The order of the levels of a sum of two powers

In the continuum in three dimensions, H = −∇² + V(r) (ħ = 1, mass ½), with V(r) = r² + 0.2r^(3/2). A level's label starts with its number of radial nodes plus one. In what order do the lowest levels come, and how short a proof does each step have?

Bounds are rounded outwards (lower ones down, upper ones up), and each staircase's heights away from the curve that it bounds, sometimes with an extra margin. Gaps between levels come from the printed numbers.

At a fixed energy ε, the reduced radial function obeys w″ = Qw, with Q = ℓ(ℓ + 1)/r² + (V − ε). By Sturm's theorem its zeros count the sector's levels below ε, and raising Q can only remove zeros. So a staircase above Q can prove that one level is below ε, and a staircase below Q that the next is above. The table lists consecutive levels from a validated integration, with the running number of states, not counting spin. It then gives the uncertified kinetic energy, the gap to the next level, between the middles of their intervals and relative to the lower one's kinetic energy, a separating ε, and the fewest steps found for the two staircases, with at most 60 each and round radii.

level | E between | states | ⟨T⟩ | gap | ε | steps
1s | 3.249 and 3.250 | 1 | 1.59 | 134% | 4.3 | 5 + 2
1p | 5.375 and 5.376 | 4 | 2.64 | 79% | 6.4 | 8 + 5
2s | 7.4705 and 7.4706 | 5 | 3.68 | 0.50% | – | none found
1d | 7.4889 and 7.4890 | 10 | 3.68 | 57% | 8.5 | 8 + 7
2p | 9.5746 and 9.5747 | 13 | 4.72 | 0.42% | – | none found
1f | 9.5943 and 9.5944 | 20 | 4.72 | 44% | 10.6 | 8 + 7
3s | 11.6613 and 11.6614 | 21 | 5.75 | 0.22% | – | none found
2d | 11.6739 and 11.6740 | 26 | 5.75 | 0.35% | – | none found
1g | 11.6940 and 11.6941 | 35 | 5.76 | – | – | –

Three of these pairs of staircases are written out below. On a step of height ±k², let a be k times its length. Then y = w′/w becomes k(y + k tanh a)/(k + y tanh a) for +k², and k(y − k tan a)/(k + y tan a) for −k². w starts at zero, and the last step adds a zero if it's entered with y < −k. A wall is an infinitely high step, which starts w at zero or ends the count. Each row gives the radius where a step ends, its height (proved in interval arithmetic), a, the new y and the zeros so far. The proof itself uses unrounded a and y.

For 1p < 6.4, Q = 2/r² − 6.4 + 0.2r^(3/2) + r², and a staircase above Q must give at least one zero:
r | height | a | y | zeros
0.31 | wall | – | ∞ | 0
0.57 | 14.55 | 0.9918 | 5.032 | 0
0.83 | 0.17 | 0.1072 | 2.204 | 0
1.6 | −2.65 | 1.253 | −0.5375 | 0
1.95 | −1.52 | 0.4315 | −1.383 | 0
2.4 | 0.46 | 0.3052 | −2.982 | 0
3.4 | 6.59 | 2.567 | 3.007 | 1
∞ | wall | – | – | 1

For 2s > 6.4, Q = −6.4 + 0.2r^(3/2) + r², and a staircase below Q must give at most one zero:
r | height | a | y | zeros
1.6 | −6.41 | 4.051 | 1.971 | 1
2.05 | −3.44 | 0.8346 | −0.03491 | 1
2.5 | −1.62 | 0.5728 | −0.8711 | 1
3.3 | 0.64 | 0.6400 | −1.089 | 1
∞ | 5.68 | – | k ≈ 2.383 | 1

For 1d < 8.5, Q = 6/r² − 8.5 + 0.2r^(3/2) + r², and a staircase above Q must give at least one zero:
r | height | a | y | zeros
0.57 | wall | – | ∞ | 0
0.91 | 10.38 | 1.095 | 4.033 | 0
1.2 | −0.25 | 0.1450 | 1.818 | 0
1.95 | −2.57 | 1.202 | −0.5927 | 0
2.25 | −1.57 | 0.3759 | −1.337 | 0
2.65 | 0.24 | 0.1960 | −2.631 | 0
3.5 | 5.55 | 2.002 | 4.679 | 1
∞ | wall | – | – | 1

For 2p > 8.5, Q = 2/r² − 8.5 + 0.2r^(3/2) + r², and a staircase below Q must give at most one zero:
r | height | a | y | zeros
0.4 | 4.21 | 0.8207 | 3.038 | 0
0.65 | −3.24 | 0.4500 | 1.194 | 0
1.95 | −5.42 | 3.027 | 1.556 | 1
2.3 | −3.63 | 0.6668 | 0.03417 | 1
2.6 | −2.14 | 0.4389 | −0.6454 | 1
3 | −0.61 | 0.3124 | −1.225 | 1
∞ | 1.76 | – | k ≈ 1.327 | 1

For 1f < 10.6, Q = 12/r² − 10.6 + 0.2r^(3/2) + r², and a staircase above Q must give at least one zero:
r | height | a | y | zeros
0.82 | wall | – | ∞ | 0
1.2 | 8.07 | 1.079 | 3.582 | 0
1.5 | −0.56 | 0.2245 | 1.630 | 0
2.2 | −2.62 | 1.133 | −0.5803 | 0
2.55 | −1.43 | 0.4185 | −1.418 | 0
2.95 | 0.5 | 0.2828 | −2.735 | 0
3.8 | 6.16 | 2.110 | 4.642 | 1
∞ | wall | – | – | 1

For 3s > 10.6, Q = −10.6 + 0.2r^(3/2) + r², and a staircase below Q must give at most two zeros:
r | height | a | y | zeros
1.25 | −10.7 | 4.089 | 2.353 | 1
2.25 | −8.8 | 2.966 | 3.347 | 2
2.55 | −4.9 | 0.6641 | 0.7395 | 2
2.9 | −3.3 | 0.6358 | −0.4623 | 2
3.2 | −1.3 | 0.3421 | −1.015 | 2
3.7 | 0.7 | 0.4183 | −1.314 | 2
∞ | 4.5 | – | k ≈ 2.121 | 2